Two coupled potential curves

(a) A particle on the line with two internal states has H = −d²/dx² + [[V₁, C], [C, V₂]] (ħ²/2m = 1), with V₁ = 4x² + 4x, V₂ = 4x² − x + 4 and C = x. Enclose its lowest energy E₀.
(b) As in (a), with V₂ = 4x² − 2x + 4.

Bounds are rounded outwards (lower ones down, upper ones up). Gaps and percentages come from the rounded numbers as printed.

(a) Each channel obeys −d²/dx² ≥ W′ − W² with a W of its own. So with Uᵢ = Vᵢ + Wᵢ′ − Wᵢ², H ≥ E if U₁ > E and (U₁ − E)(U₂ − E) ≥ C² everywhere.

Take W₁ = W₂ = 7x/4 + 3/4, and E = 1/2. Then
  U₁ − E = 15x²/16 + 11x/8 + 11/16 = (11/16)(x + 1)² + x²/4
  U₂ − E = 15x²/16 − 29x/8 + 75/16
  (U₁ − E)(U₂ − E) − C² = 225x⁴/256 − 135x³/64 − 121x²/128 + 253x/64 + 825/256 = (x − 2)²[(225/256)(x + 4/5)² + 13/128] + (1/2)(x + 63/64)² + 671/8192
so E₀ ≥ 1/2 = 0.5.

Upper bound. Put exp(−a(x − bᵢ)²/2) in channel i, with overlap exp(−a(b₁ − b₂)²/4). For a = 2, b₁ = −1/2 and b₂ = −1, the channels' energies are 1 + 1 − 1 = 1 and 1 + 1 + 9 = 11, and their coupling is −3e^(−1/8)/4. So E₀ ≤ 6 − √(5² + 9e^(−1/4)/16) < 0.957.

So 0.500 ≤ E₀ ≤ 0.957, a gap of 23% of the height above the lower adiabatic curve's minimum (1.99). Numerically (uncertified) E₀ ≈ 0.9503. On the same scale the lower bound misses it by 23%, and the upper by 0.34%.

(b) Take W₁ = W₂ = 3x/2 + 3/4, and E = 1/3. Then
  U₁ − E = 7x²/4 + 7x/4 + 29/48 = (7/4)(x + 1/2)² + 1/6
  U₂ − E = 7x²/4 − 17x/4 + 221/48
  (U₁ − E)(U₂ − E) − C² = 49x⁴/16 − 35x³/8 + 65x²/96 + 527x/96 + 6409/2304 = (x + 1/2)²[(49/16)(x − 17/14)² + 17/6] + 17/18
so E₀ ≥ 1/3 > 0.3333.

For a = 2, b₁ = −1/2 and b₂ = −1, the channels' energies are 1 + 1 − 1 = 1 and 1 + 1 + 10 = 12, and their coupling is −3e^(−1/8)/4. So E₀ ≤ 13/2 − √((11/2)² + 9e^(−1/4)/16) < 0.9604.

So 0.3333 ≤ E₀ ≤ 0.9604, a gap of 32% of the height above the lower adiabatic curve's minimum (1.99). Numerically (uncertified) E₀ ≈ 0.95432. On the same scale the lower bound misses it by 31%, and the upper by 0.31%.